A massless particle in a potential that changes its power in one dimension: local-energy bounds for a nonlocal operator

In the continuum in one dimension (ħ = c = 1), H = |p| + V(r), where |p| = √(−∇²), r = |x| and V = 4r√(1 + r²). Bound the lowest level E for even parity and odd parity. Gaps are relative to the kinetic energy.

Bounds are rounded outwards (lower ones down, upper ones up). Gaps come from the printed numbers.

Dividing out x turns the odd sector into the radial problem in D = 3 dimensions, and the even one has D = 1. The kernel of |p| is negative off the diagonal, so Barta's inequality survives: E ≥ inf L, with L = V + (|p|ψ)/ψ, for any positive ψ. Take ψ = z^h Q(z), with z = a²/(a² + r²), h = (D + 1)/2 and a polynomial Q. Since z^h is the Poisson kernel, |p| acts on it by a derivative in a, and further derivatives give |p|z^(h+j) = z^h Tⱼ(z)/a, with T₀ = 2hz − 1 and Tⱼ₊₁ = Tⱼ + [Tⱼ/2 − (1 − z)(hTⱼ + zTⱼ′)]/(h + j). For each number of terms, a is chosen anew and linear programs choose Q, which is rounded to integers, and interval arithmetic proves each infimum. The tables show L at a few radii, the Ritz upper bound from the same functions, and the gap between the two bounds.

For even parity, D = 1, and the recursion starts with T₀ = −1 + 2z, T₁ = −1/2 − 2z + 4z², T₂ = −3/8 − 3z/4 − 3z² + 6z³ and T₃ = −5/16 − z/2 − z² − 4z³ + 8z⁴.
- a = 0.5 and Q = 1 give L = V + (−2 + 4z) ≥ 2, tightest at r = 0. This ψ has ⟨|p|⟩ = 1 and ⟨V⟩ ≈ 1.7573.
- a = 0.6 and Q = 1 + z give L = V + (−15 + 40z²)/(6Q) ≥ 2.08, tightest at r = 0.
- a = 0.3 and Q = 26 − 25z + 10z² give L = V + (−345 + 1890z − 2600z² + 1200z³)/(6Q) ≥ 2.17, tightest at r ≈ 0.13 and 0.47.
- a = 0.5 and Q = 1 + 48z − 62z² + 27z³ give L = V + (−163 − 976z + 5616z² − 7680z³ + 3456z⁴)/(8Q) ≥ 2.258, tightest at r ≈ 0, 0.22 and 0.66.
- a = 0.4 and Q = 1 + 21700z − 63219z² + 88527z³ − 62218z⁴ + 17601z⁵ give L ≥ 2.299, tightest at r ≈ 0, 0.13, 0.32 and 0.70.
terms | L(0.04) | L(0.12) | L(0.25) | L(0.5) | L(1.2) | lower | upper | gap | lower bound's time
1 | 2.13 | 2.27 | 2.23 | 2.24 | 6.09 | 2 | 2.758 | 60% | 4 ms
2 | 2.22 | 2.35 | 2.29 | 2.12 | 5.64 | 2.08 | 2.370 | 23% | 90 ms
3 | 2.27 | 2.18 | 2.29 | 2.20 | 5.85 | 2.17 | 2.467 | 24% | 0.1 s
4 | 2.366 | 2.345 | 2.266 | 2.323 | 3.697 | 2.258 | 2.3340 | 6.0% | 0.1 s
6 | 2.373 | 2.302 | 2.316 | 2.342 | 3.350 | 2.299 | 2.3338 | 2.8% | 0.2 s
With up to eight terms Ritz reaches 2.3332, which leaves a gap of 2.7% of the kinetic energy, itself about 1.26.

For odd parity, D = 3, and the recursion starts with T₀ = −1 + 4z, T₁ = −1/4 − 2z + 6z², T₂ = −1/8 − z/2 − 3z² + 8z³ and T₃ = −5/64 − z/4 − 3z²/4 − 4z³ + 10z⁴.
- a = 0.6 and Q = 1 give L = V + (−5 + 20z)/3 ≥ 4.46, tightest at r ≈ 0.58. This ψ has ⟨|p|⟩ = 5/2 and ⟨V⟩ ≈ 2.5778.
- a = 0.8 and Q = 1 + 11z give L = V + (−75 − 360z + 1320z²)/(16Q) ≥ 4.6, tightest at r ≈ 0 and 0.61.
- a = 0.6 and Q = 1 + 11593z − 16675z² + 7300z³ give L = V + (−110815 − 1333560z + 9128640z² − 13008000z³ + 5840000z⁴)/(48Q) ≥ 4.776, tightest at r ≈ 0.27 and 0.68.
- a = 0.8 and Q = 2 − 33z + 300z² − 362z³ + 109z⁴ + 29z⁵ give L ≥ 4.812, tightest at r ≈ 0 and 0.40.
- With three terms the search removed under 15% of the error, so no bound is listed.
terms | L(0.08) | L(0.25) | L(0.5) | L(1) | L(2.5) | lower | upper | gap | lower bound's time
1 | 5.20 | 5.04 | 4.50 | 5.75 | 25.62 | 4.46 | 5.078 | 23% | 6 ms
2 | 4.85 | 4.96 | 4.68 | 5.49 | 23.93 | 4.6 | 4.870 | 10% | 90 ms
4 | 4.978 | 4.779 | 4.835 | 5.281 | 21.28 | 4.776 | 4.8595 | 3.1% | 0.2 s
6 | 5.005 | 4.892 | 4.828 | 4.890 | 11.307 | 4.812 | 4.8560 | 1.6% | 0.2 s
With up to eight terms Ritz reaches 4.8559, which leaves a gap of 1.6% of the kinetic energy, itself about 2.70.

The step from even parity to odd parity is between 2.478 and 2.557.